Positive kernels for the spin-½ chain with XX couplings 1/r⁴

Each site n ∈ ℤ has a spin Sₙ of length ½ (ħ = 1), and

H = Σₙ Σᵣ J(r) (SˣₙSˣₙ₊ᵣ + SʸₙSʸₙ₊ᵣ),

with J(r) = 1/r⁴ for every r ≥ 1. Bound the ground-state energy per site, e, with no cut-off on the range.

Bounds are rounded outwards (lower ones down, upper ones up), and each term of a lower bound, such as the self-energy, is rounded down. Gaps and percentages come from the printed numbers.

For a block of ℓ adjacent spins with total spin T, let Q(ℓ) = (Tˣ)² + (Tʸ)² ≥ 0. Summed over positions, it holds each pair at distance r < ℓ with weight 2(ℓ − r), and each [(Sˣₙ)² + (Sʸₙ)²] with weight ℓ. Since J = 1, 1/16, 1/81, 1/256, 1/625, 1/1296, … is convex, the numbers a(ℓ) = [J(ℓ − 1) − 2J(ℓ) + J(ℓ + 1)]/2 are positive: a(4) ≈ 0.00307, a(5) ≈ 0.000739, a(6) ≈ 0.000237, a(7) ≈ 0.0000914, …. Per site, the sum of a(ℓ)Q(ℓ) over ℓ ≥ 4 is ½G(0) [(Sˣₙ)² + (Sʸₙ)²] + Σᵣ G(r) [SˣₙSˣₙ₊ᵣ + SʸₙSʸₙ₊ᵣ], where G equals J for r ≥ 3 and continues inwards along a straight line, G(2) = 431/20736, G(1) = 101/3456 and G(0) = 781/20736. G is called a positive kernel because this operator is nonnegative. Odd blocks have half-integer spin and Q ≥ 1/2, so it is even at least (1/2)[a(5) + a(7) + …] ≥ 0.0004.

Taking that operator out of H leaves J − G = 3355/3456 at r = 1 and 865/20736 at r = 2, and the self-energy −(781/41472) [(Sˣₙ)² + (Sʸₙ)²] = −781/82944. Apart from that constant, this is the sum of the translates of

K = (3355/6912) (Sˣ₁Sˣ₂ + Sʸ₁Sʸ₂ + Sˣ₂Sˣ₃ + Sʸ₂Sʸ₃) + (865/20736) (Sˣ₁Sˣ₃ + Sʸ₁Sʸ₃),

and so at least K's lowest level per site. The sectors of K begin at −0.3330 for total Sᶻ = ±½ (3 states) and 0 for ±3/2 (1). So e ≥ −0.333 − 0.0095 + 0.0004 = −0.3421.

A matrix-product state of bond dimension 24, with blocks of over 49 spins bounded piecewise by Cauchy–Schwarz, gives e ≤ −0.3075. It has ⟨Q(4)⟩ = 0.54, ⟨Q(5)⟩ = 0.74, ⟨Q(6)⟩ = 0.69, ⟨Q(7)⟩ = 0.86 and ⟨Q(12)⟩ = 1.10. Its Σ a(ℓ)[⟨Q(ℓ)⟩ − min Q(ℓ)] over 4 ≤ ℓ ≤ 49 is 0.0021, which is 6% of the gap from −0.3075 down to −0.3421.

Using only blocks with ℓ ≥ 6 gives G(0), …, G(4) ≈ 0.00574, 0.00491, 0.00409, 0.00326, 0.00243, so J − G ≈ 0.9951, 0.0584, 0.0091, 0.0015. Sharing each remaining term unevenly among its copies on five spins gives

K = 0.15 (Sˣ₁Sˣ₂ + Sʸ₁Sʸ₂) + 0.34755 (Sˣ₂Sˣ₃ + Sʸ₂Sʸ₃) + 0.34755 (Sˣ₃Sˣ₄ + Sʸ₃Sʸ₄) + 0.15 (Sˣ₄Sˣ₅ + Sʸ₄Sʸ₅) + 0.0584 (Sˣ₂Sˣ₄ + Sʸ₂Sʸ₄) + 0.00455 (Sˣ₁Sˣ₄ + Sʸ₁Sʸ₄) + 0.00455 (Sˣ₂Sˣ₅ + Sʸ₂Sʸ₅) + 0.0015 (Sˣ₁Sˣ₅ + Sʸ₁Sʸ₅).

The sectors of K begin at −0.3208 for total Sᶻ = ±½, −0.243 for ±3/2 and 0 for ±5/2. So e ≥ −0.3208 − 0.0015 (self-energy) − 0.0001 (rounding of the couplings) = −0.3224, leaving out the odd blocks' gain of about 0.00006.

Below, couplings that fit in a cluster are bounded by minimizing over density matrices with equal left and right marginals. The longer ones are each set to their least value, −0.5 J(r), or absorbed in a kernel that equals J at those distances. It is the straight line, or an optimized one that may hold any squares of weighted sums of 25 adjacent spins and reweight the odd blocks. A gap is the distance to −0.3075 as a fraction of |e| ≈ 0.3075.

spins | ΣJ beyond the cluster | bond by bond | gap | straight line | gap | optimized | gap | its time
3 | 0.020 | −0.349 | 13% | −0.342 | 11% | −0.342 | 11% | 0.1 s
4 | 0.0075 | −0.347 | 13% | −0.342 | 11% | −0.342 | 11% | 0.2 s
5 | 0.0036 | −0.324 | 5.4% | −0.3221 | 4.7% | −0.322 | 4.7% | 0.2 s
6 | 0.0020 | −0.324 | 5.4% | −0.322 | 4.7% | −0.322 | 4.7% | 0.3 s
7 | 0.0012 | −0.3161 | 2.8% | −0.3156 | 2.6% | −0.3156 | 2.6% | 0.4 s
8 | 0.00078 | −0.3160 | 2.8% | −0.3156 | 2.6% | −0.3156 | 2.6% | 4 s

Altogether −0.3156 ≤ e ≤ −0.3075. The lower bound comes from the table's optimized entry for eight spins, by a separate certificate that is not printed. On eight spins the treatment of the far bonds hardly matters. The kernels there, and the uncertified means of SˣₙSˣₙ₊ᵣ + SʸₙSʸₙ₊ᵣ, are:

r | J | straight-line G | optimized G | mean with the optimized G | in the trial state
0 | – | 0.00098 | 0.00089 | – | –
1 | 1.0 | 0.00089 | 0.00081 | −0.326 | −0.318
2 | 0.063 | 0.00079 | 0.00072 | 0.204 | 0.194
3 | 0.012 | 0.00070 | 0.00062 | −0.188 | −0.163
4 | 0.0039 | 0.00061 | 0.00055 | 0.172 | 0.136
5 | 0.0016 | 0.00052 | 0.00048 | −0.188 | −0.123
6 | 0.00077 | 0.00043 | 0.00042 | 0.204 | 0.110
7 | 0.00042 | 0.00034 | 0.00034 | −0.326 | −0.102